Diffusion coefficient of a generalized exclusion process with up to 3 particles a site

Each site of an infinite chain holds 0 to 3 particles. Strings of adjacent sites change at these rates:
10 ⇌ 01: 1 both ways
11 ⇌ 02: 3/2 forward, 3 back
12 ⇌ 03: 16 forward, 4 back
20 ⇌ 11: 3 forward, 3/2 back
21 ⇌ 12: 4 both ways
22 ⇌ 13: 32 forward, 4 back
30 ⇌ 21: 4 forward, 16 back
31 ⇌ 22: 4 forward, 32 back
32 ⇌ 23: 2 both ways
In equilibrium the sites are independent, and 0, 1, 2, 3 have probabilities 2/9, 2/9, 1/9, 4/9. Particles are conserved, so there is no gap: if nothing else is conserved, hydrodynamics predicts that a wave of small wave number k relaxes at the rate Dk². Bound the Green–Kubo coefficient D.

Bounds are rounded outwards (lower ones down, upper ones up). Percentages come from the printed bounds, and the one after “at least” is rounded down.

The density is 16/9, and the particle number's variance per site is χ = 122/81. By the Varadhan–Spohn formula, Dχ is the infimum of ΣPc(d + δG)². The sum is over the forward moves, of probability P, rate c and particle displacement d, and δG is the change in any weighted count G of local patterns. G = 0 gives Dχ ≤ (4/81) + (4/81)(3/2) + (2/81)(16) + (2/81)(3) + (2/81)(4) + (1/81)(32) + (8/81)(4) + (8/81)(4) + (4/81)(2) = 160/81, so D ≤ 80/61.

Upper bounds. Let N count a pattern, with * for any site. Scaling one count optimally removes b²/A, where b = ΣPc·d·δG and A = ΣPc·δG². For G = N(12) − N(21), the flux Pc splits by (d, δG) as (1, −1): 5216/6561, (1, 0): 5876/6561, (1, 1): 1544/6561, (1, 2): 4/81. The distinct gains from a pattern of up to 2 sites that contains no 0, alone or less its mirror image:
G | b | A | D ≤
N(12) | −56/243 | 5732/6561 | 1.272
N(13) | 128/729 | 784/729 | 1.293
N(23) | −104/729 | 1544/2187 | 1.293
N(12) − N(21) | −112/243 | 8056/6561 | 1.197
N(13) − N(31) | 256/729 | 7264/6561 | 1.238
N(23) − N(32) | −208/729 | 7600/6561 | 1.265
Together, N(12) − N(21), N(13) − N(31) and N(23) − N(32) have A = [[8056,−5248,5456], [−5248,7264,−4880], [5456,−4880,7600]]/6561 and b = (−112/243, 256/729, −208/729). The weights −A⁻¹b = (0.357, −0.116, −0.0845) remove b·A⁻¹b, and give D ≤ 1.192.

Lower bounds. Take other reversible rates a, of either sign, on the same moves, such that forward minus backward rates in a window equal h(window less its last site) − h(window less its first). Then ΣPa·δG = 0 for every G, and Cauchy–Schwarz gives Dχ ≥ (ΣPad)²/Σ(Pa²/c).
With each rule padded to 2 sites, take a = 1 for 10→01, 1 for 11→02, 40 for 12→03, 2 for 20→11, 41 for 21→12, 72 for 22→13, 10 for 30→21, 9 for 31→22, 8 for 32→23. Then h = [1] + 2[2] + 10[3], where brackets test a pattern. So Dχ ≥ (430/81)²/(10211/486), and D ≥ 0.8905.

Optimizing over all patterns, or all such rates, within a window:
sites | independent choices of a | D ≥ | D ≤ | seconds
2 | 3 | 0.8912 | 1.192 | 0.01
3 | 3 | 0.8912 | 1.164 | 0.07
4 | 24 | 1.081 | 1.156 | 0.9
5 | 78 | 1.091 | – | 1

So 1.091 ≤ D ≤ 1.156, a width of 5.6% of the upper bound. The uncorrelated estimate G = 0 is too high by at least 13%. With the same rates at other densities (a on 4 sites, G on 3):
density | bound from G = 0 | D ≥ | D ≤
192/1633 | 1.080 | 1.025 | 1.026
36/79 | 1.146 | 0.9943 | 1.004
348/125 | 1.629 | 1.504 | 1.518
8928/3017 | 1.889 | 1.850 | 1.852